Conserved strings in an Ising model with transverse fields on some sites on a graph of five sites and five bonds

Each site has a spin ½ with Pauli matrices X, Y, Z, and a string is a product of these. Find the lowest eigenvalue E₀, and the next, of
  (a) H = −Z₁Z₂ − 3Z₁Z₃ − 3Z₂Z₃ − 3Z₃Z₄ − 2Z₄Z₅ − 3X₁
  (b) H = Z₁Z₂ + 3Z₁Z₃ + 3Z₂Z₃ + 3Z₃Z₄ + 3Z₄Z₅ − 2X₁ − 2X₅
  (c) H = Z₁Z₂ + Z₁Z₃ + Z₂Z₃ + Z₃Z₄ − 3Z₄Z₅ − 4X₅
  (d) H = 4Z₁Z₂ + 2Z₁Z₃ + 2Z₂Z₃ + Z₃Z₄ + Z₄Z₅ − 2X₁ − X₄

Lower bounds are rounded down. Percentages come from the rounded numbers as printed.

(a) A sum Σ aP of mutually anticommuting strings squares to Σ a², so it is at least −√(Σ a²). Splitting the terms into such groups,
  −3X₁ − 3Z₁Z₃ ≥ −√(9 + 9) = −3√2
  −Z₁Z₂ − 3Z₂Z₃ − 3Z₃Z₄ − 2Z₄Z₅ ≥ −9 (term by term)
and E₀ ≥ −9 − 3√2 ≥ −13.2427.

The independent strings q₁ = Z₂Z₃, q₂ = Z₃Z₄ and q₃ = Z₄Z₅ commute with each other and with every term, so each can be set to ±1. Since Z₁Z₃ = q₁·Z₁Z₂, Z₂Z₃ = q₁, Z₃Z₄ = q₂, Z₄Z₅ = q₃,
  H = −3q₁ − 3q₂ − 2q₃ + (−1 − 3q₁)Z₁Z₂ − 3X₁.
Here Z₁Z₂ and X₁ anticommute. In a sector their sum is traceless, and gives a square root with either sign.

Each row is a sector. Its lowest level is the constant, if any, minus the length of each vector of coefficients.
q₁ q₂ q₃ | constant | coefficients of Z₁Z₂, X₁ | lowest level
+ + + | −8 | (−4, −3) | −13
+ + − | −4 | (−4, −3) | −9
+ − + | −2 | (−4, −3) | −7
+ − − | 2 | (−4, −3) | −3
− + + | −2 | (2, −3) | −2 − √13 ≈ −5.606
− + − | 2 | (2, −3) | 2 − √13 ≈ −1.606
− − + | 4 | (2, −3) | 4 − √13 ≈ 0.394
− − − | 8 | (2, −3) | 8 − √13 ≈ 4.394

Each choice of the q's and of the roots' signs holds two states. So E₀ = −13, with two states. The next level is −9, and the gap is 4. The first bound was 1.9% too low.

(b) Grouping the terms,
  −2X₁ + 3Z₁Z₃ ≥ −√(4 + 9) = −√13
  −2X₅ + 3Z₄Z₅ ≥ −√(4 + 9) = −√13
  Z₁Z₂ + 3Z₂Z₃ + 3Z₃Z₄ ≥ −7 (term by term)
and E₀ ≥ −7 − 2√13 ≥ −14.2112.

The independent strings q₁ = Z₂Z₃ and q₂ = Z₃Z₄ commute with each other and with every term, so each can be set to ±1. Since Z₁Z₃ = q₁·Z₁Z₂, Z₂Z₃ = q₁, Z₃Z₄ = q₂,
  H = 3q₁ + 3q₂ + (1 + 3q₁)Z₁Z₂ − 2X₁ + 3Z₄Z₅ − 2X₅.
Here Z₁Z₂ and X₁ anticommute, and Z₄Z₅ and X₅ anticommute, while the two groups commute. In a sector both groups and their product are traceless, so each gives a square root with either sign.

q₁ q₂ | constant | coefficients of Z₁Z₂, X₁ | coefficients of Z₄Z₅, X₅ | lowest level
+ + | 6 | (4, −2) | (3, −2) | 6 − 2√5 − √13 ≈ −2.078
+ − | 0 | (4, −2) | (3, −2) | −2√5 − √13 ≈ −8.078
− + | 0 | (−2, −2) | (3, −2) | −2√2 − √13 ≈ −6.434
− − | −6 | (−2, −2) | (3, −2) | −6 − 2√2 − √13 ≈ −12.434

Each choice of the q's and of the roots' signs holds two states. So E₀ = −6 − 2√2 − √13 ≈ −12.4340, with two states. The next level is −2√5 − √13, and the gap is 6 + 2√2 − 2√5 ≈ 4.3563. The first bound was 14% too low.

(c) Grouping the terms,
  −4X₅ − 3Z₄Z₅ ≥ −√(16 + 9) = −5
  Z₁Z₂ + Z₁Z₃ + Z₂Z₃ + Z₃Z₄ ≥ −4 (term by term)
and E₀ ≥ −9.

The independent strings q₁ = Z₁Z₂, q₂ = Z₁Z₃ and q₃ = Z₃Z₄ commute with each other and with every term, so each can be set to ±1. Since Z₁Z₂ = q₁, Z₁Z₃ = q₂, Z₂Z₃ = q₁q₂, Z₃Z₄ = q₃,
  H = q₁ + q₂ + q₁q₂ + q₃ − 3Z₄Z₅ − 4X₅.
Here Z₄Z₅ and X₅ anticommute. In a sector their sum is traceless, and gives a square root with either sign.

q₁ q₂ q₃ | constant | coefficients of Z₄Z₅, X₅ | lowest level
+ + + | 4 | (−3, −4) | −1
+ + − | 2 | (−3, −4) | −3
+ − + | 0 | (−3, −4) | −5
+ − − | −2 | (−3, −4) | −7
− + + | 0 | (−3, −4) | −5
− + − | −2 | (−3, −4) | −7
− − + | 0 | (−3, −4) | −5
− − − | −2 | (−3, −4) | −7

Each choice of the q's and of the roots' signs holds two states. So E₀ = −7, with six states. The next level is −5, and the gap is 2. The first bound was 29% too low.

(d) Grouping the terms,
  −2X₁ + 4Z₁Z₂ ≥ −√(4 + 16) = −2√5
  −X₄ + Z₃Z₄ ≥ −√(1 + 1) = −√2
  2Z₁Z₃ + 2Z₂Z₃ + Z₄Z₅ ≥ −5 (term by term)
and E₀ ≥ −5 − √2 − 2√5 ≥ −10.8864.

The independent strings q₁ = Z₂Z₃ and q₂ = Z₃Z₅ commute with each other and with every term, so each can be set to ±1. Since Z₁Z₃ = q₁·Z₁Z₂, Z₄Z₅ = q₂·Z₃Z₄, Z₂Z₃ = q₁,
  H = 2q₁ + (4 + 2q₁)Z₁Z₂ − 2X₁ + (1 + q₂)Z₃Z₄ − X₄.
Here Z₁Z₂ and X₁ anticommute, and Z₃Z₄ and X₄ anticommute, while the two groups commute. In a sector both groups and their product are traceless, so each gives a square root with either sign.

q₁ q₂ | constant | coefficients of Z₁Z₂, X₁ | coefficients of Z₃Z₄, X₄ | lowest level
+ + | 2 | (6, −2) | (2, −1) | 2 − √5 − 2√10 ≈ −6.561
+ − | 2 | (6, −2) | (0, −1) | 1 − 2√10 ≈ −5.325
− + | −2 | (2, −2) | (2, −1) | −2 − 2√2 − √5 ≈ −7.064
− − | −2 | (2, −2) | (0, −1) | −3 − 2√2 ≈ −5.828

Each choice of the q's and of the roots' signs holds two states. So E₀ = −2 − 2√2 − √5 ≈ −7.0645, with two states. The next level is 2 − √5 − 2√10, and the gap is 4 + 2√2 − 2√10 ≈ 0.5039. The first bound was 54% too low.